Order of two Bloch levels at Γ in a hexagonal lattice with space group P6₃22

A particle in the infinite continuum has H = −∇² + V, with

V = 0.1 C₁ − 0.1 C₂ + 0.1 C₃
C₁ = cos 2z
C₂ = [sin x − sin y − sin(x − y)] sin z
C₃ = [sin(2x − y) − sin(x − 2y) − sin(x + y)] cos z

The coordinates are the phases bᵢ·r of the cell's reciprocal basis, so ∇² = ∂x² + ∂x∂y + ∂y² + 0.25∂z², with energies in units of ħ²b₁²/2m. Reciprocal vectors G = (h, j, l) have integer entries, and |G|² = h² + hj + j² + 0.25l².

At Bloch vector k = (0, 0, 0), sector A is even under (x, y, z) → (−x, −x + y, −z), and odd under (y, −x + y, z + π). Sector B is even under (−x + y, y, −z + π), and odd under (y, x, −z). Bound their lowest levels, E_A and E_B, and Δ = E_B − E_A.

Bounds are rounded outwards (lower ones down, upper ones up), and each term in a sum's upper bound is rounded up. Percentages, and bounds on Δ for this V, come from the printed numbers.

Term by term V ≥ −(0.1×1 + 0.1×3 + 0.1×3) = −0.7, and subdividing the cell proves V ≥ v = −0.36.

Sector A has symmetrized waves of kinetic energy 0.25, 1.25, 2, …, of which five are needed.

function | kinetic energy t | mean square
f₁ = cos z | 0.25 | 1/2
f₂ = [sin x − sin y − sin(x − y)] sin 2z | 2 | 3/4
f₃ = cos 3z | 2.25 | 1/2
f₄ = sin(2x − y) − sin(x − 2y) − sin(x + y) | 3 | 3/2
f₅ = [sin(2x − y) − sin(x − 2y) − sin(x + y)] cos 2z | 4 | 3/4

C₁f₁ = (1/2) f₁ + (1/2) f₃
C₂f₁ = (1/2) f₂
C₃f₁ = (1/2) f₄ + (1/2) f₅
Vf₁ = 0.05 f₁ − 0.05 f₂ + 0.05 f₃ + 0.05 f₄ + 0.05 f₅

So f₁ has energy θ = 0.25 + 0.05 = 0.3, and squared couplings (after normalization) w₂ = 0.05²×(3/2) = 0.00375, w₃ = 0.05² = 0.0025, w₄ = 0.05²×3 = 0.0075 and w₅ = 0.05²×(3/2) = 0.00375. Orthogonal to f₁, H ≥ t + v ≥ 1.25 − 0.36 = 0.89. By the Schur complement, any E below 0.89 with Σ w/(t + v − E) ≤ θ − E is a lower bound. At E = 0.2913 the sum is 0.00375/1.3487 + 0.0025/1.5987 + 0.0075/2.3487 + 0.00375/3.3487 ≤ 0.00279 + 0.00157 + 0.00320 + 0.00112 = 0.00868, and θ − E = 0.0087, so E_A ≥ 0.2913. Temple's inequality, with variance Σw = 0.0175 and the second level at least 0.89, gives 0.3 − 0.0175/0.59 ≥ 0.2703. V averages 0 in f₄, so f₁ + u f₄ has energy (0.3 + 0.3 u + 9 u²)/(1 + 3 u²), and u = −0.018 gives E_A ≤ 0.2973.

Sector B starts at t = 0.25, 1, 1.25, …, of which five are needed.

function | t | mean square
g₁ = sin z | 0.25 | 1/2
g₂ = sin x − sin y − sin(x − y) | 1 | 3/2
g₃ = [sin x − sin y − sin(x − y)] cos 2z | 2 | 3/4
g₄ = sin 3z | 2.25 | 1/2
g₅ = [sin(2x − y) − sin(x − 2y) − sin(x + y)] sin 2z | 4 | 3/4

C₁g₁ = −(1/2) g₁ + (1/2) g₄
C₂g₁ = (1/2) g₂ − (1/2) g₃
C₃g₁ = (1/2) g₅
Vg₁ = −0.05 g₁ − 0.05 g₂ + 0.05 g₃ + 0.05 g₄ + 0.05 g₅

Here θ = 0.25 − 0.05 = 0.2, and w₂ = 0.05²×3 = 0.0075, w₃ = 0.05²×(3/2) = 0.00375, w₄ = 0.05² = 0.0025 and w₅ = 0.05²×(3/2) = 0.00375. E must stay below 1 − 0.36 = 0.64. At E = 0.178 the sum is 0.0075/0.462 + 0.00375/1.462 + 0.0025/1.712 + 0.00375/3.462 ≤ 0.0163 + 0.0026 + 0.0015 + 0.0011 = 0.0215, and θ − E = 0.022, so E_B ≥ 0.178. Temple's inequality, with variance Σw = 0.0175, gives 0.2 − 0.0175/0.44 ≥ 0.160. V averages 0 in g₂, so g₁ + u g₂ has energy (0.2 − 0.3 u + 3 u²)/(1 + 3 u²), and u = 0.062 gives E_B ≤ 0.191.

So far −0.1193 ≤ Δ ≤ −0.1003, which already puts B lower. Now let P project on a sector's n functions of least kinetic energy, listed above or not. Ritz's upper bound ignores the rest. Schur's lower bound keeps the couplings to them, but lowers V to −0.36 among them. Aronszajn's lowers W = V + 0.36 ≥ 0 to WP(PWP)⁻¹PW, and also bounds the second level, which Temple's inequality needs.

sector | n | Ritz (upper) | Schur | Aronszajn | Temple | (upper − best lower)/splitting | time
A | 1 | 0.3000 | 0.2913 | 0.2915 | 0.2703 | 7.9% | 5 ms
A | 3 | 0.2978 | 0.2917 | 0.2918 | 0.2837 | 5.6% | 5 ms
A | 7 | 0.29364 | 0.29264 | 0.29265 | 0.29031 | 0.93% | 5 ms
A | 16 | 0.2927413 | 0.2927387 | 0.2927387 | 0.2927204 | 0.0024% | 6 ms
A | 36 | 0.29273887 | 0.29273885 | 0.29273885 | 0.29273872 | 1.9×10⁻⁵% | 9 ms
B | 1 | 0.200 | 0.178 | 0.179 | 0.163 | 20% | 5 ms
B | 3 | 0.1907 | 0.1848 | 0.1850 | 0.1766 | 5.3% | 5 ms
B | 7 | 0.1868 | 0.1856 | 0.1856 | 0.1822 | 1.1% | 5 ms
B | 17 | 0.1857777 | 0.1857738 | 0.1857738 | 0.1857434 | 0.0036% | 6 ms
B | 41 | 0.18577407 | 0.18577405 | 0.18577405 | 0.18577386 | 1.9×10⁻⁵% | 10 ms

Hence −0.10696482 ≤ Δ ≤ −0.10696478, and B is lower. Among all the levels at this k (uncertified), E_A is band 3 and E_B is band 2.

First-order perturbation theory gives Δ = −0.1. Second order gives 0.3 − 0.00375/1.75 − 0.0025/2 − 0.0075/2.75 − 0.00375/3.75 ≈ 0.292880 for A, which is provably too high, by about 0.13% of |Δ|. For B it gives 0.2 − 0.0075/0.75 − 0.00375/1.75 − 0.0025/2 − 0.00375/3.75 ≈ 0.185607, which is provably too low, by about 0.16% of |Δ|.

By Hellmann–Feynman, ⟨C⟩ is a level's slope in that term's amplitude. The means in the converged states are uncertified, and the last column is proved.

term | mean in f₁ | in state A | in g₁ | in state B | Δ without the term
C₁ | 1/2 | 0.47 | −1/2 | −0.52 | [−0.00723, −0.00722]
C₂ | 0 | 0.05 | 0 | 0.24 | [−0.0973, −0.0972]
C₃ | 0 | −0.07 | 0 | −0.02 | [−0.110, −0.109]